Barta's bound for the XY model on a wheel of 10 with spokes to alternate sites

For 11 spins 1/2, H = Σ (SᵢˣSⱼˣ + SᵢʸSⱼʸ) over 15 bonds: 1–2, 1–10, 1–11, 2–3, 3–4, 3–11, 4–5, 5–6, 5–11, 6–7, 7–8, 7–11, 8–9, 9–10, 9–11. Bound the lowest energy E with total Sᶻ = 1/2, and the step from E to the lowest energy with Sᶻ = 3/2.

Bounds are rounded outwards (lower ones down, upper ones up) unless marked “about”. Errors and the step's range come from the printed bounds.

Rotating the sublattice {1,3,5,7,9} by π about z (Marshall) makes every exchange element −1/2, so E ≥ min Hψ/ψ for any ψ > 0 on the 462 configurations with 5 spins down. If a counts antiparallel bonds, ψ = 1 has Hψ/ψ = −0.5a. As a is at most 15 and averages 15×2×5×6/(11×10) = 90/11, −7.5 ≤ E ≤ −4.090.

Take ψ = tᵃ with t = 1.11. Exchanging an antiparallel bond's spins adds −½t^(the change in a) to the diagonal energy. The worst configuration at each a:
a | configurations | down spins of the worst | Hψ/ψ
15 | 1 | {1,3,5,7,9} | −½(10t⁻³ + 5t⁻⁶) ≥ −4.993
13 | 5 | {2,4,6,8,11} | −½(2t⁻¹ + 6t⁻³ + 2t⁻⁴ + 3t⁻⁶) ≥ −4.556
12 | 15 | {1,4,6,8,11} | −½(2t + 2t⁻¹ + 2t⁻² + 4t⁻³ + 2t⁻⁴) ≥ −4.944
11 | 15 | {1,3,6,8,11} | −½(2t + 2 + 4t⁻¹ + t⁻² + 2t⁻³) ≥ −5.049
10 | 61 | {1,3,5,8,11} | −½(2t² + 2t + 6t⁻¹) ≥ −5.045
9 | 100 | {1,2,5,8,11} | −½(t³ + 3t + 3 + 2t⁻¹) ≥ −4.750
8 | 90 | {1,2,5,7,11} | −½(t⁴ + t³ + t² + 3t + 2t⁻¹) ≥ −4.625
7 | 100 | {1,2,5,6,11} | −½(2t³ + t² + 2t + 2) ≥ −4.094
6 | 55 | {1,2,3,7,11} | −½(2t⁴ + 2t³ + 2t) ≥ −3.996
5 | 15 | {1,2,3,4,11} | −½(t³ + 2t² + t + 1) ≥ −2.971
4 | 5 | {2…6} | −½(2t⁴ + 2t³) ≥ −2.886
So E ≥ −5.049. Raising t worsens the row a = 10, and lowering it a = 11. Numerically, those values of a hold 18% and 9.1% of the true state's weight.

For comparison, a star of d bonds with Sᶻ = m has its lowest level at −Δ/4 − ½√((d+1)²/4 + (Δ² − 1)m²) if |m| ≤ (d − 1)/2, where Δ = 0 is the zz coupling. Its polarized states, at Δd/4, lie higher. H is the sum of the stars of 3 bonds around {1,3,5,7,9}, with the minima −4/4, so E ≥ −5×1 = −5.

The eigenvector certifies −4.44313 ≤ E ≤ −4.44312. Barta's and Rayleigh's bounds, each optimized, with parameters counted after symmetry and errors relative to that upper end:
  tᵃ (1 parameter): −5.046 (14%) and −4.360 (1.9%)
  a factor per bond and site (4 parameters): −4.782 (7.6%) and −4.404 (0.88%)
  + pairs at distance 2 (7 parameters): −4.618 (3.9%) and −4.4371 (0.14%)
  + all pairs (8 parameters): −4.532 (2.0%) and −4.4402 (0.066%)
Rayleigh's best t is about 1.174, and at its unrounded value Barta's bound is about −5.11.

With 4 spins down, such functions give [−4.231, −4.1304]. So by them alone the step lies between −4.231 + 4.4402 = 0.2092 and −4.1304 + 4.532 = 0.4016. That sector's eigenvector certifies [−4.13288, −4.13287], and the two eigenvectors narrow the difference to [0.31024, 0.31026].